Two-electron density-matrix bounds for BeH₂⁻, (5e, 6o)

The model geometry is C2v, with these bond lengths in Å: each Be–H 1.41. Angle: H1–Be–H2 127°. H is the Coulomb Hamiltonian of 5 electrons in the 6 natural orbitals of a ²A₁ CASSCF/cc-pVDZ solution, with 1 inner orbital (1 a₁) kept full. This finite model is defined by its integrals in double precision, and its lower bounds say nothing about the continuum.

Orbitals (C2v labels; main atomic weights):
1 (a₁): σ(Be–H); H 1s 62%, Be 2s 36%
2 (b₂): σ(Be–H); H 1s 85%, Be 2p 15%
3 (a₁): on Be; Be 2p 54%, Be 2s 30%
4 (a₁): σ*(Be–H); Be 2p 33%, Be 2s 31%, H 1s 30%
5 (b₂): σ*(Be–H); Be 2p 79%, H 1s 14%
6 (b₁): Be 2pπ

The determinant Φ with occupations |221000⟩ and unpaired spins up lies at −15.7229 hartree. E is H's lowest doublet eigenvalue, in millihartree (mEh) from there, and −E will be called the correlation energy. How closely does each positivity condition bound E, and what does it forbid?

Energy bounds are rounded outwards (lower ones down, upper ones up). The gaps and percentages that follow come from the printed numbers, and are rounded down where marked ≥.

⟨H⟩ is linear in the one- and two-electron density matrices (the moments), so its minimum under conditions that every state obeys is a lower bound, here certified in interval arithmetic. The minimizing moments are called the optimum. With annihilators a, occupations n = a†a and their total N, ⟨B†B⟩ ≥ 0 for any linear combination B of monomials aa (D), a†a† (Q) or a†a (G). For aaa (T1) or a†aa (T2), the three-electron terms cancel in ⟨B†B + BB†⟩ ≥ 0. With S_z = S = 1/2, the sum rules are ⟨X(N↑ − 3)⟩ = ⟨X(N↓ − 2)⟩ = ⟨XS₊⟩ = 0 for X = 1 or a†a. They fix 3 ↑↑, 6 ↑↓ and 1 ↓↓ electron pairs, and 3, 12 and 6 hole pairs. The 314 distinct moments fill blocks of these sizes.
operators | A₁ | A₂ | B₁ | B₂
D, Q, ΔS_z = 0 | 14 | 4 | 6 | 12
D, Q, ΔS_z = ±1 | 4 | 2 | 3 | 6
G, ΔS_z = 0 | 28 | 8 | 12 | 24
G, ΔS_z = ±1 | 14 | 4 | 6 | 12
T1, ΔS_z = ±1/2 | 27 | 18 | 17 | 28
T1, ΔS_z = ±3/2 | 4 | 6 | 4 | 6
T2, ΔS_z = ±1/2 | 99 | 54 | 57 | 96
T2, ΔS_z = ±3/2 | 27 | 18 | 17 | 28

H couples Φ by V = 113 mEh to a function with occupations |111110⟩ that lies Δ = 1755 above it, so those two alone reach about Δ/2 − √(V² + Δ²/4) = −7.2. Full CI (59 ²A₁ functions) gives a state Ψ with the leading weights |221000⟩ 0.978, |111110⟩ 0.0072, |201200⟩ 0.0035, |021200⟩ 0.0024, |201020⟩ 0.0023, |021002⟩ 0.0021 and occupations 1.980, 1.977, 1.001, 0.021, 0.016, 0.005. Ψ proves E ≤ −28.7957 and is numerically exact, so a lower bound's gap to that is its own slack. Among cheaper upper bounds, CISD (27 functions) gives −28.41, CISDT (48 functions) gives −28.52 and CISDTQ (58 functions) gives −28.7955, with excitations counted by orbital occupations.

In the ladder, Pauli caps each spin orbital at one electron. An eigenvalue is the least value of a condition's mean square over B with coefficients of norm 1, and the last column has those below −10⁻⁵ of the next two conditions, at each optimum.
conditions | E ≥ | gap | gap over −E | seconds | eigenvalues
D | −1298 | 1269.2043 | 4408% | 0.1 | Q −1.5, G −3.8
D+Pauli | −791 | 762.2043 | 2647% | 0.1 | Q −1.0, G −2.2
DQ | −46.39 | 17.5943 | 61% | 0.2 | G −0.054, T1 −0.041
DG | −31.96 | 3.1643 | 11% | 0.3 | Q −0.0076, T1 −0.0088
DQG | −30.724 | 1.9283 | 6.7% | 0.4 | T1 −0.0026, T2 −0.0052
DQG+T1 | −29.088 | 0.2923 | 1.0% | 0.6 | T2 −0.00050
DQG+T2 | −28.8044 | 0.0087 | 0.030% | 2.5 | –
DQG+T1+T2 | −28.8029 | 0.0072 | 0.025% | 2.9 | –

D alone lets orbital 2 [σ(Be–H)] hold 2.44 electrons, and Pauli closes 40% of the D gap.

The D+Pauli optimum violates Q, for example on orbitals 1, 2 [σ(Be–H)]. Take B₁ = a†₂↑a†₂↓ and B₂ = a†₁↑a†₁↓.
rounded mean of | Ψ | D+Pauli
B₁†B₁ = (1−n₂↑)(1−n₂↓) = 1 − n₂↑ − n₂↓ + n₂↑n₂↓ | 0.007 | 0.483
B₂†B₂ = (1−n₁↑)(1−n₁↓) = 1 − n₁↑ − n₁↓ + n₁↑n₁↓ | 0.006 | 0.443
B₁†B₂ = a₂↓a₂↑a†₁↑a†₁↓ = a†₁↑a†₁↓a₂↓a₂↑ | 0.006 | −1.368
In the last column the cross term's size exceeds the Cauchy–Schwarz limit √(0.483×0.443) = 0.463. For B = B₁ + B₂, ⟨B†B⟩ = 0.483 + 0.443 − 2×1.368 = −1.810, against 0.025 in Ψ. In all, Q closes 98% of the D+Pauli gap. Imposing this 2×2 block alone gives E ≥ −580, or 28% of the gain from Q. All of Q on these 2 orbitals gives E ≥ −326, or 62% of that gain.

The DQ optimum violates G, for example on orbitals 1 [σ(Be–H)] and 6 [Be 2pπ]. Take B₁ = a†₆↓a₁↓ and B₂ = a†₁↑a₆↑.
rounded mean of | Ψ | DQ
B₁†B₁ = n₁↓(1−n₆↓) = n₁↓ − n₁↓n₆↓ | 0.989 | 0.981
B₂†B₂ = (1−n₁↑)n₆↑ = n₆↑ − n₁↑n₆↑ | 0.002 | −0.004
B₁†B₂ = a†₁↓a₆↓a†₁↑a₆↑ = a†₁↑a†₁↓a₆↓a₆↑ | −0.046 | −0.108
The last column's −0.004 for B₂ is already impossible, and the cross term makes it worse. For B = B₁ + 6B₂, ⟨B†B⟩ = 0.981 − 36×0.004 − 12×0.108 = −0.459, against 0.509 in Ψ. In all, G closes 89% of the DQ gap. Imposing this 2×2 block alone gives E ≥ −45.86, or 3.4% of the gain from G. All of G on these 2 orbitals gives E ≥ −44.79, or 10% of that gain.

The DG optimum violates Q, for example on orbitals 1, 2 [σ(Be–H)], 4 [σ*(Be–H)] and 6 [Be 2pπ]. Take B₁ = a†₆↑a†₆↓, B₂ = a†₄↑a†₄↓, B₃ = a†₂↑a†₂↓ and B₄ = a†₁↑a†₁↓.
rounded mean of | Ψ | DG
B₁†B₁ = (1−n₆↑)(1−n₆↓) = 1 − n₆↑ − n₆↓ + n₆↑n₆↓ | 0.9974 | 0.9941
B₂†B₂ = (1−n₄↑)(1−n₄↓) = 1 − n₄↑ − n₄↓ + n₄↑n₄↓ | 0.9851 | 0.9868
B₃†B₃ = (1−n₂↑)(1−n₂↓) = 1 − n₂↑ − n₂↓ + n₂↑n₂↓ | 0.0069 | 0.0068
B₄†B₄ = (1−n₁↑)(1−n₁↓) = 1 − n₁↑ − n₁↓ + n₁↑n₁↓ | 0.0057 | 0.0067
B₁†B₂ = a₆↓a₆↑a†₄↑a†₄↓ = a†₄↑a†₄↓a₆↓a₆↑ | 0.0034 | 0.0060
B₁†B₃ = a₆↓a₆↑a†₂↑a†₂↓ = a†₂↑a†₂↓a₆↓a₆↑ | −0.0197 | −0.0331
B₁†B₄ = a₆↓a₆↑a†₁↑a†₁↓ = a†₁↑a†₁↓a₆↓a₆↑ | −0.0462 | −0.0675
B₂†B₃ = a₄↓a₄↑a†₂↑a†₂↓ = a†₂↑a†₂↓a₄↓a₄↑ | −0.0592 | −0.0643
B₂†B₄ = a₄↓a₄↑a†₁↑a†₁↓ = a†₁↑a†₁↓a₄↓a₄↑ | −0.0488 | −0.0572
B₃†B₄ = a₂↓a₂↑a†₁↑a†₁↓ = a†₁↑a†₁↓a₂↓a₂↑ | 0.0055 | 0.0015
For B = B₁ + B₂ + 6B₃ + 8B₄, the last column gives ⟨B†B⟩ = 0.9941 + 0.9868 + 36×0.0068 + 64×0.0067 + 2×0.0060 − 12×0.0331 − 16×0.0675 − 12×0.0643 − 16×0.0572 + 96×0.0015 = −0.3535, against 0.6637 in Ψ. In all, Q closes 39% of the DG gap. Imposing this 4×4 block alone gives E ≥ −31.90, or 4.9% of the gain from Q. All of Q on these 4 orbitals gives E ≥ −31.89, or 5.7% of that gain.

The DQG optimum violates T1, for example on orbitals 1, 2 [σ(Be–H)], 4, 5 [σ*(Be–H)] and 6 [Be 2pπ]. Take B₁ = a₆↓a₄↑a₂↑ and B₂ = a₆↓a₅↑a₁↑ (braces are anticommutators).
rounded mean of | Ψ | DQG
{B₁†, B₁} = n₂↑n₄↑n₆↓ + (1−n₂↑)(1−n₄↑)(1−n₆↓) = 1 − n₂↑ − n₄↑ − n₆↓ + n₂↑n₄↑ + n₂↑n₆↓ + n₄↑n₆↓ | 0.0046 | 0.0024
{B₂†, B₂} = n₁↑n₅↑n₆↓ + (1−n₁↑)(1−n₅↑)(1−n₆↓) | 0.0042 | 0.0024
{B₁†, B₂} = [n₆↓ + (1−n₆↓)]a†₂↑a†₄↑a₅↑a₁↑ = a†₂↑a†₄↑a₅↑a₁↑ | −0.0042 | −0.0036
In the last column the cross term's size exceeds the Cauchy–Schwarz limit √(0.0024×0.0024) = 0.0024. For B = B₁ + B₂, ⟨B†B + BB†⟩ = 0.0024 + 0.0024 − 2×0.0036 = −0.0024, against 0.0004 in Ψ. In all, T1 closes 85% of the DQG gap. Imposing this 2×2 block alone gives E ≥ −30.615, or 6.7% of the gain from T1. All of T1 on these 5 orbitals gives E ≥ −30.154, or 35% of that gain.

The DQG optimum violates T2, for example on orbitals 1, 2 [σ(Be–H)] and 4, 5 [σ*(Be–H)]. Take B₁ = a†₂↑a₅↑a₁↓ and B₂ = a†₁↑a₄↑a₁↓.
rounded mean of | Ψ | DQG
{B₁†, B₁} = n₁↓(1−n₂↑)n₅↑ + (1−n₁↓)n₂↑(1−n₅↑) = n₂↑ − n₁↓n₂↑ + n₁↓n₅↑ − n₂↑n₅↑ | 0.0075 | 0.0057
{B₂†, B₂} = (1−n₁↑)n₁↓n₄↑ + n₁↑(1−n₁↓)(1−n₄↑) | 0.0042 | 0.0005
{B₁†, B₂} = −[n₁↓ + (1−n₁↓)]a†₁↑a†₅↑a₄↑a₂↑ = −a†₁↑a†₅↑a₄↑a₂↑ | 0.0042 | 0.0036
In the last column the cross term's size exceeds the Cauchy–Schwarz limit √(0.0057×0.0005) = 0.0017. For B = B₁ − 2B₂, ⟨B†B + BB†⟩ = 0.0057 + 4×0.0005 − 4×0.0036 = −0.0067, against 0.0075 in Ψ. In all, T2 closes 99.5% of the DQG gap. Imposing this 2×2 block alone gives E ≥ −30.704, or 1.0% of the gain from T2. All of T2 on these 4 orbitals gives E ≥ −30.261, or 24% of that gain.

The DQG+T1 optimum violates T2, for example on orbitals 3 [on Be] and 6 [Be 2pπ]. For B = a†₆↑a₆↓a₃↓, {B†, B} = n₃↓(1−n₆↑)n₆↓ + (1−n₃↓)n₆↑(1−n₆↓) = n₆↑ − n₃↓n₆↑ + n₃↓n₆↓ − n₆↑n₆↓ has the rounded mean 0.00000 in Ψ, but −0.00014 in that optimum. In all, T2 closes 98% of the DQG+T1 gap. Imposing this inequality alone gives E ≥ −29.084, or 1.4% of the gain from T2. All of T2 on these 2 orbitals gives E ≥ −29.084, or 1.4% of that gain.

The optima's moments, here and above, are uncertified. In this selection, n with no arrow counts both spins, and S is an orbital's spin.
rounded mean of | Ψ | DQG+T1+T2 | DQG+T1 | DQG | DQ
n₁ | 1.980 | 1.980 | 1.980 | 1.979 | 1.972
n₂ | 1.977 | 1.977 | 1.977 | 1.974 | 1.964
n₃ | 1.001 | 1.001 | 1.001 | 1.000 | 0.991
n₄ | 0.021 | 0.021 | 0.021 | 0.022 | 0.025
n₅ | 0.016 | 0.016 | 0.016 | 0.017 | 0.020
n₆ | 0.005 | 0.005 | 0.006 | 0.008 | 0.027
a†₄↑a†₄↓a₂↓a₂↑ | −0.059 | −0.059 | −0.059 | −0.063 | −0.092
a†₄↑a†₄↓a₁↓a₁↑ | −0.049 | −0.049 | −0.049 | −0.054 | −0.063
a†₅↑a†₅↓a₂↓a₂↑ | −0.048 | −0.048 | −0.049 | −0.051 | −0.072
S₁·S₂ | −0.006 | −0.006 | −0.006 | −0.003 | −0.004
S₄·S₅ | −0.006 | −0.006 | −0.005 | −0.004 | −0.001

So −28.8029 ≤ E ≤ −28.7957. CISD provably holds at least 28.41/30.724 ≥ 92.4% of the correlation energy by DQG, and 28.41/28.8029 ≥ 98.6% by DQG+T1+T2.